Particular solutions in a convex hexagon

The vertices are A(0, 0), B(5, 0), C(7, 1), D(7, 3), E(1, 3) and F(0, 1), anticlockwise. Enclose the lowest eigenvalues of the continuum −∇² with hard walls.

Bounds are rounded outwards (lower ones down, upper ones up), and the relative error ε is rounded up.

In polar coordinates about a corner, with θ = 0 on the next side and continuous across the polygon, write [ν] = J_ν(1.16r) sin νθ. If ν is a multiple of 180°/angle, this vanishes on both adjacent sides. The sum u of the terms below solves −∇²u = 1.16²u exactly, and is fitted to be small on the walls. Every fit starts from an accurate finite-element estimate of the level.

corner | angle | terms | r, θ at (3.5, 1.5) | value there
A | 90° | 0.5[2] − 0.42[4] | 3.808, 23.2° | −0.0535
B | 153.43° | 1[1.173] − 0.86[2.346] + 0.26[3.519] | 2.121, 108.4° | 0.7298
C | 116.57° | 0.3[1.544] + 0.13[3.088] | 3.536, 81.9° | −0.0125
D | 90° | 0.45[2] | 3.808, 23.2° | 0.0797
E | 116.57° | 0.66[1.544] − 0.76[3.088] | 2.915, 85.6° | 0.4649
F | 153.43° | 0.18[1.173] + 0.59[2.346] + 0.23[3.519] | 3.536, 98.1° | −0.2113

side | u at its midpoint, corner by corner | proved bound on its size along the side
AB | −0.055 − 0.119 + 0.073 + 0.110 = 0.009 | 0.022
BC | −0.047 + 0.151 − 0.131 + 0.044 = 0.017 | 0.022
CD | 0.077 − 0.099 − 0.090 + 0.131 = 0.019 | 0.022
DE | −0.181 + 0.162 + 0.047 − 0.043 = −0.015 | 0.027
EF | 0.123 − 0.105 + 0.021 − 0.028 = 0.011 | 0.021
FA | −0.0269 + 0.0516 + 0.0156 − 0.0212 = 0.0191 | 0.020

On the disc of radius 1.5 about (3.5, 1.5), the angular mean of u is 0.997 J₀(1.16r), whose square integrates to 0.997²π×1.5²(J₀² + J₁²), with J₀ = 0.375 and J₁ = 0.580 at the rim. So ‖u‖ ≥ 1.83. Then ε = (wall maximum)√area/‖u‖ ≤ 0.027√19/1.83 ≤ 0.065, and Moler–Payne puts a level between 1.16²/(1 ± ε), in [1.26, 1.44]. It is λ₁, since finite elements prove λ₂ ≥ 2.09. Longer sums, with the wavenumber refitted, give:

terms | relative error ε | lower | upper | time
16 | 0.062 | 1.27 | 1.45 | 0.2 s
24 | 0.00080 | 1.3587 | 1.3610 | 0.2 s
32 | 0.00017 | 1.35963 | 1.36011 | 0.3 s
40 | 3.9×10⁻⁵ | 1.35981 | 1.35993 | 0.3 s
48 | 5.6×10⁻⁶ | 1.359861 | 1.359877 | 0.4 s

With one corner left out and all 32 terms placed at the others, ε is 0.034 without B (ν = 1.173), 0.012 without E (ν = 1.544), 0.0094 without F (ν = 1.173), 0.0068 without C (ν = 1.544), 0.00023 without A (ν = 2) and 9.4×10⁻⁵ without D (ν = 2).

Higher levels are enclosed in the same way, and numbered by finite-element bounds on their neighbours.

level | the one before ≤ | the next ≥ | ε, 48 terms | enclosure
2 | 1.36 | 3.22 | 1.9×10⁻⁵ | 2.113358 to 2.113440
3 | 2.12 | 4.51 | 4.0×10⁻⁵ | 3.26556 to 3.26583
4 | 3.27 | 4.80 | 5.1×10⁻⁵ | 4.58991 to 4.59039